# Bounds from the two-particle reduced Hamiltonian: 5 electrons in 4 orbitals of the radical O=[C]F

The radical CFO (SMILES O=[C]F). Bond lengths in Å: O–C 1.17; C–F 1.33. We keep 5 electrons in 4 localized ROHF/cc-pVDZ orbitals of the doublet, and freeze the other 18. Filled in the mean field: 1 = σ(C–F), 2 = sp(O). Half filled: 3 = p(O) + sp(C). Empty: 4 = σ*(C–F).

H = Σ h_pq E_pq + ½ Σ (pq|rs) (E_pq E_rs − δ_qr E_ps), where E_pq = a†_p↑ a_q↑ + a†_p↓ a_q↓. It is defined by these rounded integrals, in units of 5 millihartree, with h_pq = h_qp and (pq|rs) = (qp|rs) = (rs|pq). Any others are zero.
h11 = −626, h22 = −524, h33 = −415, h44 = −369, h12 = 6, h13 = 5, h14 = −3, h23 = 1, h24 = 1, h34 = −5
(11|11) = 183, (11|22) = 50, (11|33) = 95, (11|44) = 138, (22|22) = 178, (22|33) = 70, (22|44) = 69, (33|33) = 116, (33|44) = 98, (44|44) = 128
(13|13) = 11, (14|14) = 31, (23|23) = 4, (24|24) = 4, (34|34) = 11
(11|13) = −19, (11|14) = −21, (11|23) = −1, (11|24) = −5, (11|34) = 22, (22|12) = 1, (22|13) = 2, (22|14) = 7, (22|23) = 5, (22|24) = 8, (22|34) = −14, (33|12) = −1, (33|13) = 9, (33|14) = 8, (33|23) = −3, (33|24) = 1, (33|34) = −2, (44|12) = −1, (44|13) = −7, (44|14) = −1, (44|23) = −1, (44|24) = −3, (44|34) = 8
(12|13) = −1, (12|14) = −2, (13|14) = 14, (13|23) = −1, (13|24) = 1, (13|34) = −5, (14|34) = −9, (23|24) = −3, (24|34) = −2

Proved bounds are rounded outwards, and the gaps between them come from the printed numbers. Means, estimates and other approximate numbers below are rounded one at a time, so a list of them can miss its exact total in the last digit, and one that shows as zero may just be small. The bounds and gains that are used to compare choices come from unrounded coefficients, so a proof with rounded ones can differ from them. Choices that are combined are tuned again together, so their gains do not simply add.

The aim is to bound the lowest energy E of 5 electrons from below, with a proof that diagonalizes only a two-particle matrix.

## A trial state

H is small enough to diagonalize numerically, so we use the ground state and its energy to choose a short trial state, allowing up to nine configurations and 36 determinants in all. For an upper bound, mix these configurations, where |22↑0⟩ means a†_1↑ a†_1↓ a†_2↑ a†_2↓ a†_3↑ acting on the vacuum, and so on:
φ1 = |22↑0⟩
φ2 = |02↑2⟩
φ3 = |022↑⟩
φ4 = |↑202⟩
The determinant |22↑0⟩ has the energy −2·626 − 2·524 − 415 + 183 + 178 + 4·50 + 2·95 + 2·70 − 11 − 4 = −1839. By the Slater–Condon rules, the lower triangle of ⟨φi|H + 1839|φj⟩ is
φ1: 0
φ2: 31, 533
φ3: −14, 24, 477
φ4: 9, 4, 5, 346
Take ψ = 50 φ1 − 3 φ2 + 2 φ3 − φ4. Then ⟨ψ|H + 1839|ψ⟩ = −6233 and ⟨ψ|ψ⟩ = 2514, so E ≤ −1839 − 6233/2514 ≤ −1841.47.

## Putting every pair in the lowest pair state

Each of N particles belongs to N − 1 pairs, so H is the sum over all pairs of M/(N − 1), where M = h(1) + h(2) + (N − 1) v(1, 2) is Coleman's reduced Hamiltonian for two particles, and v is the repulsion. If M's lowest eigenvalue is m, then M − m is a sum of projectors on pair states, each of which contributes the square of an operator that removes a pair. There are N(N − 1)/2 pairs, so E ≥ N m/2.

Write s12 for the singlet pair state of orbitals 1 and 2, t12 for their triplets, and so on. The diagonal of M is 2 h_pp + (N − 1)(pp|pp) for s_pp, and h_pp + h_qq + (N − 1)((pp|qq) ± (pq|pq)) for s_pq and t_pq. All eigenvalues below include the off-diagonal elements too, and were bounded in exact arithmetic.

With N = 5 electrons, the diagonal is
s11 −520, s12 −950, s13 −617, s14 −319, s22 −336, s23 −643, s24 −601, s33 −366, s34 −348, s44 −226
t12 −950, t13 −705, t14 −567, t23 −675, t24 −633, t34 −436
Its lowest singlet and triplet eigenvalues are at least −954.31 and −953.38, so E ≥ −2.5·954.31 = −2385.775.

The same can be done with the 3 holes. The completely filled state has the energy −1305. Holes repel each other as electrons do, and their one-particle matrix is minus the Fock matrix of that state, h′_pq = −h_pq − Σ_r (2 (pq|rr) − (pr|rq)):
h′11 = −81, h′22 = −24, h′33 = −201, h′44 = −323, h′12 = −4, h′13 = 6, h′14 = −10, h′23 = −2, h′34 = −6

With N = 3 holes, the diagonal is
s11 204, s12 −5, s13 −70, s14 −66, s22 308, s23 −77, s24 −201, s33 −170, s34 −306, s44 −390
t12 −5, t13 −114, t14 −190, t23 −93, t24 −217, t34 −350
Its lowest singlet and triplet eigenvalues are at least −401.75 and −351.82, so E ≥ −1305 − 1.5·401.75 = −1907.625.

Holes do better, so go on with holes. The bound is still about 66.2 below the upper bound.

## Limits on how the pairs can be distributed

From now on let s12 and t12 also stand for the mean numbers of hole pairs in those states, and n1 for the mean number of holes in orbital 1. Counting pairs gives 2 n1 = 2 s11 + Σ_q (s1q + t1q), over q ≠ 1. The bound lets all 3 pairs sit in one state, which fermions can't do. None of these quantities can be negative:
- 1.5 − Σ s, summed over all singlet states, which is half the excess of the total spin squared over its least value.
- 1 − n_p + s_pp, 2 − n_p − n_q + 2 s_pq and 6 − 3 n_p − 3 n_q + 2 t_pq, from squaring the operators that add a pair of holes (the D condition).
- n_p − 2 s_pp, n_p + s_pq − t_pq and 3 n_p − 3 s_pq − t_pq, from squaring the operators that flip a spin in p, or move a particle from p to q without or with a spin matrix (the G condition).
Subtracting any positive multiples of them from H only lowers it, and changes only the diagonal of M and a constant. Subtracting x s_pq or x t_pq lowers that element by 2x, and subtracting x n_p lowers each element by x for each of its particles in p.

Optimizing all 45 quantities together shows that they could raise the bound to about −1854.96 (computed, not proved), and we look for a short proof that comes close to that. We add a few quantities at a time, and stop when the rest would close little of the gap to the upper bound.

## Round 1

The bound so far would be reached by about these numbers of pairs, after sharing out any under 0.1 among the rest:
s44 = 3
They imply n ≈ (0.00, 0.00, 0.00, 3.00), against (0.01, 0.00, 1.00, 1.99) in ψ. That puts more than two holes in orbital 4. By itself a quantity can help only if it is negative for these numbers, and it can be used most heavily if it is nearly zero in ψ. Each table has a selection of the quantities not yet subtracted. Of those that are clearly negative, it has up to seven that are most negative compared with their effect on M, and any with Σ s. Of those that are clearly positive, it has the one that is smallest in ψ. The last column is what each quantity would add alone, with the best multiples (computed, not proved).

| quantity | for these numbers | in ψ | gain |
| --- | --- | --- | --- |
| 1.5 − Σ s | −1.50 | 0.00 | 37.4 |
| 1 − n3 + s33 | 1.00 | 0.00 | 0.0 |
| n4 − 2 s44 | −3.00 | 0.00 | 48.7 |
| 2 − n1 − n4 + 2 s14 | −1.00 | 0.00 | 47.5 |
| 6 − 3 n1 − 3 n4 + 2 t14 | −3.00 | 0.00 | 47.4 |
| 2 − n2 − n4 + 2 s24 | −1.00 | 0.01 | 35.6 |
| 6 − 3 n2 − 3 n4 + 2 t24 | −3.00 | 0.03 | 46.5 |
| 2 − n3 − n4 + 2 s34 | −1.00 | 0.01 | 11.7 |

Optimizing these together, and leaving out those that add little, leads us to subtract
28.2(1.5 − Σ s) + 20.4(2 − n3 − n4 + 2 s34)

This leaves the constant 83.1 to pay, and the diagonal of M becomes
s11 260.4, s12 51.4, s13 6.8, s14 10.8, s22 364.4, s23 −0.2, s24 −124.2, s33 −72.8, s34 −290.4, s44 −292.8
t12 −5, t13 −93.6, t14 −169.6, t23 −72.6, t24 −196.6, t34 −309.2
Its lowest singlet and triplet eigenvalues are at least −311.25 and −311.23, so E ≥ −1305 − 1.5·311.25 − 83.1 = −1854.975.

## Where the slack is

As we saw, all the quantities together give about −1854.96. They only change the diagonal of M. The full D, Q and G conditions, whose squares also mix different orbitals, would give about −1841.85 with the same limit on the spin (both computed, not proved).

The lower bound is at most 13.51 below the upper bound. Evaluating each nonnegative part in ψ shows where that slack lies.

| part | slack |
| --- | --- |
| 28.2(1.5 − Σ s) | 0.00 |
| 20.4(2 − n3 − n4 + 2 s34) | 0.11 |
| the pairs above the lowest eigenvalue of M | 13.39 |
| rounding of the total and of the rows above | 0.01 |

## Result

So, rounding outwards, −1854.98 ≤ E ≤ −1841.47 is proved for this Hamiltonian. The window is 13.51 wide (about 68 millihartree). Diagonalizing in floating point gives E ≈ −1841.81, which isn't part of the proof.